⁵⁸Cu in the f7/2–p3/2–p1/2–f5/2 shell model with a surface delta force

⁵⁸Cu is modelled as nine protons and nine neutrons outside an inert ⁴⁰Ca core, in the finite basis of the orbits 0f7/2, 1p3/2, 1p1/2 and 0f5/2 at ε = 0, 2.1, 4 and 6.5 MeV. They interact only through the surface delta force −4πA δ(Ω₁₂), with all radial integrals set to 1 and A = 0.5 MeV for pairs of isospin 0 and 0.4 MeV for isospin 1. Bound the ground-state energy E, the lowest of 1.9×10⁹ levels.

Bounds are rounded outwards (lower ones down, upper ones up). Gaps come from the printed numbers, and each set of other percentages is rounded to sum to 100%, counting any unlisted rest.

Some diagonal elements of the interaction V, in MeV:
p3/2–p3/2, J = 0…3: −0.80, −0.60, −0.16, −0.60
p3/2–p1/2, J = 1, 2: −1.00, −0.60 (T = 0) and 0, −0.32 (T = 1)
p1/2–p1/2, J = 0, 1: −0.40, −0.50
Between J = 0 pairs in f7/2, p3/2, p1/2, f5/2, V ≈ [−1.60, −1.13, −0.80, −1.39; −1.13, −0.80, −0.57, −0.98; −0.80, −0.57, −0.40, −0.69; −1.39, −0.98, −0.69, −1.20].

Average over all determinants of protons (f7/2)⁸ (p3/2)¹, neutrons (f7/2)⁸ (p3/2)¹. Pair counts times means of the unrounded V, isospin 0 then 1, are 36·(−0.6667) + 84·(−0.2286) for f7/2–f7/2, 8·(−0.7500) + 24·(−0.2000) for f7/2–p3/2 and (5/8)·(−0.6000) + (3/8)·(−0.2667) for p3/2–p3/2. With Σε = 4.2, this centroid gives E ≤ −50.27.

H is the sum over 153 pairs of V + (ε₁ + ε₂)/17, whose lowest eigenvalues, with their (J, T), are at least −4.682 (1, 0), −3.700 (0, 1), −3.124 (3, 0), −2.962 (2, 0), −2.853 (1, 0) and −2.366 (2, 1). So E ≥ 153·(−4.682) ≥ −716.35. By Yang's bound one pair state holds at most 18·24/(2·40) = 27/5 pairs, so filling the multiplets gives E ≥ (81/5)·(−4.682) + (81/5)·(−3.700) + (189/5)·(−3.124) + 27·(−2.962) + (81/5)·(−2.853) + (198/5)·(−2.366) ≥ −473.77.

Minimizing ⟨H⟩ over two-body density matrices that obey necessary conditions gives a lower bound. Coupled to good angular momentum, the matrix has 195 entries. D, Q and G require ⟨O†O⟩ ≥ 0 for O = aa, a†a† and a†a, and T1 and T2 require ⟨O†O + OO†⟩ ≥ 0 for a†a†a† and a†a†a, in blocks labelled by the rank and isospin of O. Where a row's optimum clearly violates a block not yet imposed, one is named.
conditions | blocks, largest size | E ≥ | gap | violated eigenvalue | time
D | 14, 8 | −716.21 | 20908% | G(0, 1): −7.2 | 70 ms
DQ | 28, 8 | −716.21 | 20908% | G(0, 1): −7.2 | 0.1 s
DG | 30, 13 | −69.93 | 520% | Q(3, 0): −0.068 | 0.2 s
DQG | 44, 13 | −69.89 | 519% | T2(5/2, 1/2): −0.23 | 0.2 s
+T1 | 63, 61 | −69.40 | 503% | T2(5/2, 1/2): −0.13 | 2 s
+T2 | 84, 183 | −64.79 | 358% | – | 45 s
From above, Hartree–Fock (0.8 s) gives −53.44. So −64.79 ≤ E ≤ −53.44 MeV, with the lower bound from the +T2 row, whose own certificate isn't printed. Gaps to that upper bound are shares of 3.17 MeV, the trial state's gain below the centroid, and include that state's own error.

In the trial state, the DQG certificate's squares make up its gap of 16.45 MeV (G 99%, D 1%, Q under 1%). Of its 16 G blocks, these matter most. Listed, from unrounded values, are the lowest eigenvalue at the DQ optimum, the MeV lost if the block is dropped, its squares' value in the trial state, and the main transitions in its leading square.
block | eigenvalue | loss | value | transitions
(2, 1) | −7.21 | 20 | 1.49 | 25% p3/2→f7/2, 15% f5/2→p1/2, 14% f5/2→f7/2
(0, 1) | −7.22 | 15 | 0.01 | 41% f7/2→f7/2, 36% f5/2→f5/2, 15% p3/2→p3/2
(1, 0) | −7.22 | 9.2 | 1.39 | 48% f5/2→f5/2, 28% f5/2→f7/2, 11% f7/2→f7/2
(3, 0) | −7.21 | 8.1 | 1.62 | 23% p1/2→f7/2, 20% f5/2→f7/2, 14% f5/2→f5/2
(1, 1) | −2.10 | 7.9 | 2.63 | 47% f5/2→f7/2, 18% f7/2→f7/2, 8% f5/2→f5/2
(3, 1) | −7.19 | 5.8 | 2.74 | 20% p1/2→f7/2, 16% f7/2→f7/2, 15% f5/2→f7/2
(2, 0) | −7.20 | 4.3 | 1.57 | 36% f5/2→f7/2, 14% f5/2→p3/2, 8% f7/2→p3/2
(4, 1) | −7.20 | 4.2 | 0.68 | 31% f5/2→p3/2, 24% f5/2→f7/2, 22% p1/2→f7/2

The orbits' occupations (uncertified), and the number of pairs in the fullest J = 0 isotriplet, with I the total spin:
optimum | f7/2 | p3/2 | p1/2 | f5/2 | pairs | ⟨I²⟩
DQ | 7.52 | 3.63 | 1.76 | 5.09 | <0.001 | −2540.9
DQG | 10.09 | 3.83 | 1.83 | 2.25 | 3.42 | 0.01
+T1 | 10.56 | 3.79 | 1.59 | 2.06 | 3.80 | 0.1
+T2 | 11.77 | 3.61 | 1.31 | 1.31 | 3.17 | 5.7
Hartree–Fock | 12.60 | 3.90 | 1.06 | 0.44 | 2.03 | 34.2

With ⟨H⟩ ≤ −53.44 added, the last rung proves that the lowest state has, on average, 6.73 to 15.96 nucleons in f7/2, 0.10 to 7.64 in p3/2, 0.00 to 3.96 in p1/2 and 0.00 to 5.28 in f5/2.